Both bounds from the moments of r₁₂: masses 2 and 1 with the repulsion 1/(2r²)

In the 3D continuum, two particles around a fixed centre have, in scaled units,
H = p₁²/4 + p₂²/2 − 1/r₁ − 1/r₂ + V, with V = 1/(2r₁₂²).
Bound the lowest energy E.

Final and intermediate bounds are rounded outwards (lower ones down, upper ones up), with their terms rounded in the safe direction and Δ down. Gaps come from the printed bounds.

1. The bare state. Without V the ground state is φ = exp(−2r₁ − r₂), at −3/2, and the next level is 3/8 higher. That alone gives E ≥ −1.5. Convolving the two clouds gives u = r₁₂ the density −(128u/27 − 64u²/9)e^(−2u) + (128u/27 + 32u²/9)e^(−4u), so
⟨1/u²⟩ = 40/9 − (128/27)·ln(2) ≈ 1.15841, ⟨1/u⟩ = 22/27, ⟨u⟩ = 185/108, ⟨u²⟩ = 15/4, ⟨u³⟩ = 1439/144, ⟨u⁴⟩ = 1005/32, ⟨u⁵⟩ = 43705/384, ⟨u⁶⟩ = 29925/64.

2. Lower bounds. For any f(u), write ⟨f⟩φ as fφ plus a part orthogonal to φ. A state's overlap with the first is limited by its ⟨V⟩, and with the second by its excitation energy, through Cauchy–Schwarz. So E ≥ −3/2 + Δ whenever 0 < Δ < 3/8 and ⟨f⟩²/Δ ≥ ⟨f²/V⟩ + Var f/(3/8 − Δ).
f = 1 is Bazley's choice: ⟨1/V⟩ ≤ 7.5 allows Δ = 0.1333, so E ≥ −1.3667.
f = 1 − 0.22u: f² = 1 − 0.44u + 0.0484u², ⟨f⟩ ≥ 0.62314, ⟨f²/V⟩ ≤ 1.7463 and Var f ≤ 0.03949. As 0.62314²/0.1972 ≥ 1.7463 + 0.03949/(3/8 − 0.1972), E ≥ −1.3028.
f = 1 − 0.37u + 0.037u²: f² = 1 − 0.74u + 0.2109u² − 0.02738u³ + 0.001369u⁴, ⟨f⟩ ≥ 0.50495, ⟨f²/V⟩ ≤ 1.0052 and Var f ≤ 0.03769. As 0.50495²/0.2073 ≥ 1.0052 + 0.03769/(3/8 − 0.2073), E ≥ −1.2927.

3. Upper bounds. The trial state g(u)φ lies ⟨(3/4)g′² + Vg²⟩/⟨g²⟩ above −3/2.
g = 1: E ≤ −3/2 + 0.57921 ≤ −0.9207.
g = 1 + 2u: g² = 1 + 4u + 4u² and g′² = 4, so E ≤ −3/2 + (3 + 4.2089)/22.851 ≤ −1.1845.
A quadratic term would gain less than 0.0009 (uncertified).

Result: −1.2927 ≤ E ≤ −1.1845. Relative to the trial energy's rise above step 1, 0.3155, the gaps are 57.7% (constant f), 37.5% (linear f) and 34.3% (quadratic f).

Second case. Two particles around a fixed centre have, in scaled units,
H = p₁²/4 + p₂²/2 − 1/r₁ − 1/r₂ + V, with V = 1/(3r₁₂²).

1. The bare state. As in the last case.

2. Lower bounds. Now E ≥ −3/2 + Δ whenever 0 < Δ < 3/8 and ⟨f⟩²/Δ ≥ ⟨f²/V⟩ + Var f/(3/8 − Δ).
f = 1 is Bazley's choice: ⟨1/V⟩ ≤ 11.25 allows Δ = 0.0888, so E ≥ −1.4112.
f = 1 − 0.23u: f² = 1 − 0.46u + 0.0529u², ⟨f⟩ ≥ 0.60601, ⟨f²/V⟩ ≤ 2.4438 and Var f ≤ 0.04316. As 0.60601²/0.1397 ≥ 2.4438 + 0.04316/(3/8 − 0.1397), E ≥ −1.3603.
f = 1 − 0.42u + 0.045u²: f² = 1 − 0.84u + 0.2664u² − 0.0378u³ + 0.002025u⁴, ⟨f⟩ ≥ 0.44930, ⟨f²/V⟩ ≤ 1.1013 and Var f ≤ 0.04410. As 0.44930²/0.1550 ≥ 1.1013 + 0.04410/(3/8 − 0.1550), E ≥ −1.345.

3. Upper bounds. The trial state g(u)φ lies ⟨(3/4)g′² + Vg²⟩/⟨g²⟩ above −3/2.
g = 1: E ≤ −3/2 + 0.38614 ≤ −1.1138.
g = 1 + 0.9u: g² = 1 + 1.8u + 0.81u² and g′² = 0.81, so E ≤ −3/2 + (0.6075 + 1.1451)/7.1208 = −647/516 ≤ −1.2538.
A quadratic term would gain less than 0.0006 (uncertified).

Result: −1.345 ≤ E ≤ −1.2538. Relative to the trial energy's rise above step 1, 0.2462, the gaps are 63.9% (constant f), 43.3% (linear f) and 37.0% (quadratic f).

Third case. Two particles around a fixed centre have, in scaled units,
H = p₁²/4 + p₂²/2 − 1/r₁ − 1/r₂ + V, with V = 1/(4r₁₂²).

1. The bare state. As in the last case.

2. Lower bounds. Now E ≥ −3/2 + Δ whenever 0 < Δ < 3/8 and ⟨f⟩²/Δ ≥ ⟨f²/V⟩ + Var f/(3/8 − Δ).
f = 1 is Bazley's choice: ⟨1/V⟩ ≤ 15 allows Δ = 0.0666, so E ≥ −1.4334.
f = 1 − 0.24u: f² = 1 − 0.48u + 0.0576u², ⟨f⟩ ≥ 0.58888, ⟨f²/V⟩ ≤ 3.0494 and Var f ≤ 0.04699. As 0.58888²/0.1075 ≥ 3.0494 + 0.04699/(3/8 − 0.1075), E ≥ −1.3925.
f = 1 − 0.45u + 0.05u²: f² = 1 − 0.9u + 0.3025u² − 0.045u³ + 0.0025u⁴, ⟨f⟩ ≥ 0.41666, ⟨f²/V⟩ ≤ 1.2157 and Var f ≤ 0.04793. As 0.41666²/0.1234 ≥ 1.2157 + 0.04793/(3/8 − 0.1234), E ≥ −1.3766.

3. Upper bounds. The trial state g(u)φ lies ⟨(3/4)g′² + Vg²⟩/⟨g²⟩ above −3/2.
g = 1: E ≤ −3/2 + 0.28961 ≤ −1.2103.
g = 1 + 0.6u: g² = 1 + 1.2u + 0.36u² and g′² = 0.36, so E ≤ −3/2 + (0.27 + 0.62405)/4.4055 ≤ −1.2970.
g = 1 + 0.7u − 0.03u²: g² = 1 + 1.4u + 0.43u² − 0.042u³ + 0.0009u⁴ and g′² = 0.49 − 0.084u + 0.0036u², so E ≤ −3/2 + (0.2698 + 0.66515)/4.6192 ≤ −1.2975.

Result: −1.3766 ≤ E ≤ −1.2975. Relative to the trial energy's rise above step 1, 0.2025, the gaps are 67.1% (constant f), 46.9% (linear f) and 39.1% (quadratic f).